Barta bounds for the 4fδ level of LiH³⁺ at R = 4

An electron in ℝ³ has H = −½Δ − 3/r_A − 1/r_B in atomic units, with A and B fixed 4 apart. With ξ = (r_A+r_B)/4 and η = (r_B−r_A)/4, 4fδ is ρ²e^(2iφ)f(ξ)g(η), in cylindrical ρ and φ, where f has no node and g has one node. We enclose its energy E without any integral.

Bounds are rounded outwards (lower ones down, upper ones up). Gaps come from the printed bounds.

For E = −(1/8)p², 2r_Ar_B(H−E) acts on fg as the sum of
X = −(ξ²−1)∂² − 6ξ∂ + p²(ξ²−1) − 16ξ and Y = −(1−η²)∂² + 6η∂ + p²(1−η²) − 8η.
X's lowest eigenvalue α and Y's second β grow with p and cancel at 4fδ, so α + β ≥ 0 at some p proves E ≥ −(1/8)p². Barta's inequality, applied between the nodes, keeps them within the ranges of Xf/f and Yg/g for trial functions with the right numbers of nodes. These ratios have poles unless Xf and Yg vanish at the nodes.

From below, take p = 1.962, t = (ξ−1)/(ξ+1) in [0,1), and f = (ξ+1)^(1.078) e^(−1.962ξ)h(t). Then Xf/f has the term (3.924×4.078 − 16)ξ ≥ 0.002072, and the rest is −7.4641 − 3.3181t − [t(1−t)²h″ + (3 − 7.692t − 3.156t²)h′]/h. Put h = exp(∫v dt) with v = 0.333. That makes the rest
−8.4631 − 0.8675t + 1.2727t² − 0.1109t³,
whose turning and end values are −8.4631 at t = 0, −8.6156 at 0.36 and −8.1688 at 1. Adding the ξ term's 0.002072, α ≥ −8.614.
Put g = (η−0.333)exp(∫v dη) with v = ℓ + (η−0.333)(0.295 − 0.065η), where ℓ ≈ 1.1236 has the least degree that makes Yg vanish at 0.333. Then Yg/g = 3.8494 − 8η − 3.8494η² − (1−η²)(1.3680 + 0.5193η − 0.0330η² − 0.0412η³ + 0.0042η⁴) + 6η(1.0254 + 0.3166η − 0.065η²) − (−6.1583 − 2.3772η − 0.59η² + 0.13η³), the last bracket coming from differentiating the factor (η−0.333). That is
8.6398 + 0.0100η + 0.0415η² + 0.0405η³ − 0.0373η⁴ − 0.0412η⁵ + 0.0042η⁶,
whose turning and end values are 8.6388 at η = −1, 8.6367 at −0.85, 8.6393 at −0.39, 8.6390 at −0.17, 8.6674 at 0.80 and 8.6575 at 1. So β ≥ 8.636, α + β ≥ 0.022, and E ≥ −(1/8)(1.962)² ≥ −0.4812. Here and below, coefficients are shown rounded, but each step and value uses the exact ones.

From above, take p = 1.94, and f = (ξ+1)^(1.12) e^(−1.94ξ)h(t). Then Xf/f has the term (3.88×4.12 − 16)ξ ≤ −0.0144, and the rest is −7.7056 − 3.4944t − [t(1−t)²h″ + (3 − 7.52t − 3.24t²)h′]/h. Put h = exp(∫v dt) with v = 0.33. That makes the rest
−8.6956 − 1.1217t + 1.287t² − 0.1089t³,
whose turning and end values are −8.6956 at t = 0, −8.9499 at 0.46 and −8.6392 at 1. Adding the ξ term's −0.0144, α ≤ −8.653.
Put g = (η−0.33)exp(∫v dη) with v = ℓ + (η−0.33)(0.28 − 0.06η), where ℓ ≈ 1.1110 has the least degree that makes Yg vanish at 0.33. Then Yg/g = 3.7636 − 8η − 3.7636η² − (1−η²)(1.3373 + 0.4907η − 0.0324η² − 0.0360η³ + 0.0036η⁴) + 6η(1.0186 + 0.2998η − 0.06η²) − (−6.1733 − 2.3420η − 0.56η² + 0.12η³)
= 8.5995 − 0.0373η − 0.0351η² + 0.0467η³ − 0.0360η⁴ − 0.0360η⁵ + 0.0036η⁶,
whose turning and end values are 8.5586 at η = −1, 8.6061 at −0.31 and 8.5055 at 1. So β ≤ 8.607, α + β ≤ −0.046, and E ≤ −(1/8)(1.94)² ≤ −0.4704.

At p = 1.962, α's floor −8.614 becomes −10.79 without the coefficient 0.333. At p = 1.962, β's floor 8.636 becomes 6.89 with the node 0.333 at 0.283, 7.24 with the node 0.333 at 0.383, 6.27 without the coefficient 0.295 and 8.11 without the coefficient −0.065. Without (ξ+1)^(1.078), Xf/f would fall like −4.228ξ and give no bound.

Tuning p, the nodes and the polynomials in the two exponents, of the listed degrees in t and η, gives these bounds on E. It starts from a fit to the finite-difference results below. The slack is how far the floors lie under α and β at the true p.
degrees | lower | upper | gap/(−E) | slack under α, β | time
0, 1 | −0.598 | −0.424 | 36% | 2, 2 | 60 ms
0, 2 | −0.534 | −0.441 | 19% | 2, 0.2 | 80 ms
1, 3 | −0.4804 | −0.4737 | 1.4% | 0.02, 0.005 | 70 ms
1, 4 | −0.4803 | −0.4737 | 1.4% | 0.02, 0.001 | 80 ms
2, 5 | −0.47991 | −0.47976 | 0.031% | 0.003, 0.0001 | 80 ms
3, 7 | −0.479828 | −0.479817 | 0.0023% | 4×10⁻⁵, 3×10⁻⁶ | 0.1 s
4, 9 | −0.47982616 | −0.47982582 | 7.1×10⁻⁵% | 8×10⁻⁶, <10⁻⁶ | 0.1 s

Finite differences, uncertified, give E ≈ −0.479826 and α = −β ≈ −8.639, with g vanishing at η ≈ 0.332.